Hydrogen in a hard sphere with a field gradient

In atomic units and without spin, H = ½p² − 1/r − 0.2(2z² − x² − y²) in the continuum ball r < 3, with ψ = 0 at its wall. Enclose E, the lowest level with L_z = 0 and even parity in z. Levels are counted within that sector.

Bounds are rounded outwards (lower ones and floors down, upper ones up). Gaps come from the printed numbers.

Split off U = −0.2(2z² − x² − y²), which is at least −3.6 in the ball. The rest separates, and local energies bound its first levels:
level | orbital | at least | with U = −3.6
1 | 1s | −0.424 | −4.024
2 | 2s | 1.111 | −2.489
3 | 3d | 1.292 | −2.308
4 | 5g | 3.237 | −0.363
5 | 3s | 3.734 | 0.134
6 | 4d | 3.909 | 0.309
7 | 7i | 5.689 | 2.089

Try f = (3 − r)Y(0, 0), where Y(ℓ, m) are normalized spherical harmonics with Condon–Shortley signs.
  (2z² − x² − y²)Y(0, 0) = r²[(2√5/5)Y(2, 0)], and ⟨r²⟩ = 18/7.
With ⟨½p²⟩ = 5/9 and ⟨1/r⟩ = 5/6, E ≤ 5/9 − 5/6 ≤ −0.277, and the variance is 0.6018. Temple's bound E ≥ ⟨H⟩ − variance/(ρ − ⟨H⟩) needs a floor ρ under level 2 but above ⟨H⟩, and −2.489 is too low.

To raise it, replace U by sU − 3.6(1 − s), so that every level rises with s. A floor ρ for one level then stays valid at larger s. There, each negative root of (H − ρ)v = μ(H − ρ)²v in a basis gives a floor ρ + 1/μ for one of the levels below (Lehmann). With 56 polynomials, and each s chosen beforehand from their Ritz values:
s | floor used | new floors, from level 1 | seconds, given the matrices
0.45 | 2.089 for level 7 | −2.425, −1.155, −0.637, 0.994, 1.524, 2.016 | 0.003
0.6 | 2.016 for level 6 | −1.904, −0.752, −0.057, 1.430, 1.967 | 0.003
0.75 | 1.967 for level 5 | −1.392, −0.351, 0.520, 1.862 | 0.003
1 | 1.862 for level 4 | −0.567, 0.321, 1.465 | 0.003
With ρ = 0.321 as the floor for level 2, the single function f gives E ≥ −0.2778 − 0.6018/0.5988 ≥ −1.3. Three orthogonal functions, each normalized, do better:
function | row of H | row of H² | coefficient
(3 − r)Y(0, 0) | −0.278, 0.441, −0.555 | 0.6789, 0.8165, −0.6349 | 5
(3 − r)(r − 3/2)Y(0, 0) | 0.441, 1.167, −0.588 | 0.8165, 3.6217, −2.0647 | −1
r²(3 − r)Y(2, 0) | −0.555, −0.588, 0.976 | −0.6349, −2.0647, 3.7113 | 1
That mixture has ⟨H⟩ ≈ −13.591/27 ≈ −0.503, ⟨H²⟩ ≈ 13.9209/27 ≈ 0.5156 and variance 0.263, so −0.83 ≤ E ≤ −0.50.

Lehmann's lower bound is Temple's for the best mixture. Here it and Ritz's upper bound use polynomials in r, x, y and z that vanish at the wall, and Δ ≈ 0.888 is the distance to level 2.
degree | functions | Lehmann from 0.321 | Ritz | gap/Δ | seconds, given the matrices
1 | 1 | −1.3 | −0.2 | 1.2 | 0.003
2 | 2 | −0.83 | −0.40 | 0.48 | 0.003
3 | 4 | −0.596 | −0.537 | 0.066 | 0.003
4 | 6 | −0.570 | −0.551 | 0.021 | 0.003
5 | 9 | −0.5673 | −0.5639 | 0.0038 | 0.003
7 | 16 | −0.56696 | −0.56680 | 1.8e-4 | 0.003
9 | 25 | −0.566943 | −0.566930 | 1.5e-5 | 0.004
11 | 36 | −0.56693321 | −0.56693256 | 7.3e-7 | 0.004
The first floor, −2.489, is below E itself.

The best function has ⟨2z² − x² − y²⟩ ≈ 2.00 (f has 0), and its largest weights are 0.87558 on Y(0, 0), 0.11902 on Y(2, 0), 0.00529 on Y(4, 0), 1.0e-4 on Y(6, 0) and 9.8e-7 on Y(8, 0) (uncertified).

Scaling the applied field:
factor | steps in s | level 2's floor before | after | lower | upper
0.1 | 1 | 0.751 | 1.090 | −0.42486 | −0.42485
0.3 | 1 | 0.031 | 0.954 | −0.43255 | −0.43253
0.7 | 2 | −1.409 | 0.502 | −0.48068 | −0.48067
1 | 4 | −2.489 | 0.321 | −0.56694 | −0.56693
1.3 | 5 | −3.569 | 0.086 | −0.73454 | −0.73452